Weighted clusters for the spin-1/2 XY model on the maple-leaf lattice, J = (0.8, 1, 0.5), Δ = 0

Spins 1/2 sit on the infinite maple-leaf lattice (3⁴.6). Its 2D cell has six sites (A1 to A6), and A4(0,−1) is A4 shifted by (0,−1) cells. Each cell's 15 bonds form three symmetry classes:
class 1, J₁ = 0.8: A1–A2, A1–A5, A2–A5, A3–A4, A3–A6, A4–A6 (making triangles)
class 2, J₂ = 1: A1–A4(0,−1), A2–A6, A3–A5(−1,0) (making dimers)
class 3, J₃ = 0.5: A1–A3(1,0), A1–A6(0,−1), A2–A3, A2–A4(0,−1), A4–A5(−1,0), A5–A6 (making hexagons)
H = Σ J (SˣᵢSˣⱼ + SʸᵢSʸⱼ + Δ SᶻᵢSᶻⱼ) counts each bond once, with Δ = 0 and ħ = 1. Bound the ground-state energy per site, e.

Bounds are rounded outwards (lower ones down, upper ones up), and a tiny safety margin can shift even round values. Gaps and percentages come from the printed numbers.

Let t₁, t₂, t₃ be the means of ⟨SˣSˣ + SʸSʸ⟩ over each class and z₁, z₂, z₃ those of ⟨SᶻSᶻ⟩ over each class. Then e = 0.8 t₁ + 0.5 t₂ + 0.5 t₃. One bond splits by its total Sᶻ, with levels −0.4, 0.4, 0 in class 1; −0.5, 0.5, 0 in class 2; −0.25, 0.25, 0 in class 3. Term by term, e ≥ −0.4 − (1/2) × 0.5 − 0.25 = −0.9000.

Any state bounds e from above. These repeat a unit along the given cell vectors, perhaps with commuting or disjoint gates on top, so that interval arithmetic can evaluate them on the infinite lattice.
optimized unit | repeated by | e ≤
18 unentangled spins | (1,2) (1,−1) | −0.225 + 10⁻⁶
18 spins with 45 commuting gates exp(−iθSᶻSᶻ), one a bond, in local axes | (1,2) (1,−1) | −0.2457
two 12-site clusters | (2,0) (0,2) | −0.2577
two 12-site clusters joined by four 4-site gates | (2,0) (0,2) | −0.2617

For Anderson's cluster bound, spread one cell's total couplings, 4.8 for t₁, 3 for t₂, 3 for t₃, 0 for z₁, 0 for z₂ and 0 for z₃, over the matching terms in a cluster, to make an operator W. Averaged over its symmetry copies, ⟨W⟩ = 6e in the ground state, so e ≥ λ/6 for its lowest eigenvalue λ. The weights can be tuned, and other terms added with weights that cancel over equivalent places, since neither changes that average. These are six of 50 clusters tried with tuned weights, each the best trade-off of bound and simplicity in its size range, except V, picked as a weaker contrast:
I, A1 with three of its five neighbours: A1, A3(1,0), A5, A2
II, A1 with its five neighbours and one further site: A1, A3(1,0), A5, A2, A4(0,−1), A6(0,−1), A3(0,−1)
III, a class-1 triangle with its six neighbours: A1, A2, A5, A6, A3(1,0), A4(0,−1), A3, A4(1,0), A6(0,−1)
IV, a class-2 bond with its six neighbours and four further sites: A1, A4(0,−1), A2, A6(0,−1), A5, A3(0,−1), A3(1,0), A5(−1,−1), A6, A2(0,−1), A4(1,0), A1(−1,−1)
V, a class-3 hexagon with six of its twelve neighbours: A1, A3(1,0), A2(1,0), A4(1,−1), A5(0,−1), A6(0,−1), A5, A1(1,0), A2(0,−1), A4(0,−1), A6(1,0), A3(1,−1)
VI, a class-2 bond with its six neighbours and six further sites: A1, A4(0,−1), A2, A6(0,−1), A5, A3(0,−1), A3(1,0), A5(−1,−1), A6, A2(0,−1), A3, A5(0,−1), A4(1,0), A1(−1,−1)

The table has certified lower bounds on e, with the number of free weights in brackets. The gap is from a row's best bound to the best trial state's energy, relative to that energy's magnitude, 0.2617.
cluster | sites | bonds by class | equal weights | tuned weights | added pair terms | added four-site terms | gap | seconds
I | 4 | 3+1+1 | −0.4796 | −0.3001 (4) | none free | none free | 15% | 0.1
II | 7 | 6+2+3 | −0.3650 | −0.2845 (16) | −0.2825 (22) | −0.2799 (98) | 7.0% | 0.7
III | 9 | 6+3+6 | −0.3106 | −0.2795 (4) | none free | −0.2794 (6) | 6.8% | 0.4
IV | 12 | 8+5+8 | −0.3260 | −0.2752 (16) | −0.2737 (32) | not run | 4.6% | 3
V | 12 | 6+6+6 | −0.4001 | none free | none free | not run | 53% | 0.3
VI | 14 | 10+5+10 | −0.3109 | −0.2736 (20) | −0.2720 (48) | not run | 3.9% | 27
On VI, tuned weights close 76% of the gap from −0.3109 and added pair terms 3.3%. The 9 sites of III beat the 12 of V by 0.1207.

Number the sites of III from 1 to 9. Each row's terms share its weight evenly.
for | terms | equal weight | mean in a ground state of that W | tuned weight
t₁ | 1–2, 1–3, 2–3 | 2.4 | −0.162 | 3.79
t₁ | 4–7, 5–8, 6–9 | 2.4 | −0.396 | 1.01
t₂ | 1–6, 2–4, 3–5 | 3 | −0.172 | 3
t₃ | 1–5, 2–6, 3–4 | 1.5 | −0.087 | 1.83
t₃ | 1–9, 2–7, 3–8 | 1.5 | 0.082 | 1.17
z₁ | 1–2, 1–3, 2–3 | 0 | −0.080 | −0.34
z₁ | 4–7, 5–8, 6–9 | 0 | −0.181 | 0.34
z₂ | 1–6, 2–4, 3–5 | 0 | −0.071 | 0
z₃ | 1–5, 2–6, 3–4 | 0 | −0.025 | −0.64
z₃ | 1–9, 2–7, 3–8 | 0 | 0.018 | 0.64
Equal weights let t₁ be −0.396 on 4–7 but −0.162 on the equivalent 1–2. Tuning gives these two terms the weights 0.34 and 1.3, and both means become −0.143 in a mixture of the tuned W's lowest states. For total Sᶻ = 1/2, 3/2, 5/2, 7/2, 9/2, W's lowest levels are −1.6764, −1.6543, −1.3400, −0.7796, 0.0000. With these rounded weights, interval Cholesky factorization proves W ≥ −1.6765, so e ≥ −0.2795.

The best lower bound is the table's entry for VI with added pair terms, whose certificate isn't printed. So −0.2720 ≤ e ≤ −0.2617, which is 0.0367 to 0.0470 below the unentangled state's −0.225. Diagonalizing 12 sites with periods (1,2) (1,0) gives an uncertified −0.2694.
uncertified mean | optimum of cluster VI | best trial state | difference × coefficient in e
t₁ | −0.1313 | −0.0725 | 0.0470
t₂ | −0.3409 | −0.4636 | −0.0614
t₃ | 0.0070 | 0.0561 | 0.0246
z₁ | −0.0539 | −0.0174 | 0.0000
z₂ | −0.1555 | −0.2214 | 0.0000
z₃ | −0.0034 | 0.0066 | 0.0000
The last column adds up to 0.0102, which differs from cluster VI's gap of 0.0103 owing to rounding.

Retuning cluster IV, without added terms, at other values of Δ gives these bounds, beside some of its uncertified means:
Δ | e ≥ | z₁ | z₂ | z₃
−0.6 | −0.2701 | 0.25 | 0.25 | 0.25
−0.4 | −0.2312 | −0.04 | −0.06 | −0.03
−0.2 | −0.2512 | −0.06 | −0.12 | −0.02
0.2 | −0.3004 | −0.06 | −0.16 | −0.005
0.4 | −0.3264 | −0.06 | −0.16 | −0.002
0.8 | −0.3794 | −0.06 | −0.17 | 0.001
Used as a trial state at another Δ, the original ground state has energy e + (0.8 z₁ + 0.5 z₂ + 0.5 z₃)(Δ), which can't be below that row's bound. Since e ≤ −0.2617, Δ = 0.8 gives 0.8 z₁ + 0.5 z₂ + 0.5 z₃ ≥ (−0.3794 + 0.2617)/0.8 ≥ −0.148 and Δ = −0.4 gives 0.8 z₁ + 0.5 z₂ + 0.5 z₃ ≤ (−0.2312 + 0.2617)/(−0.4) ≤ −0.076.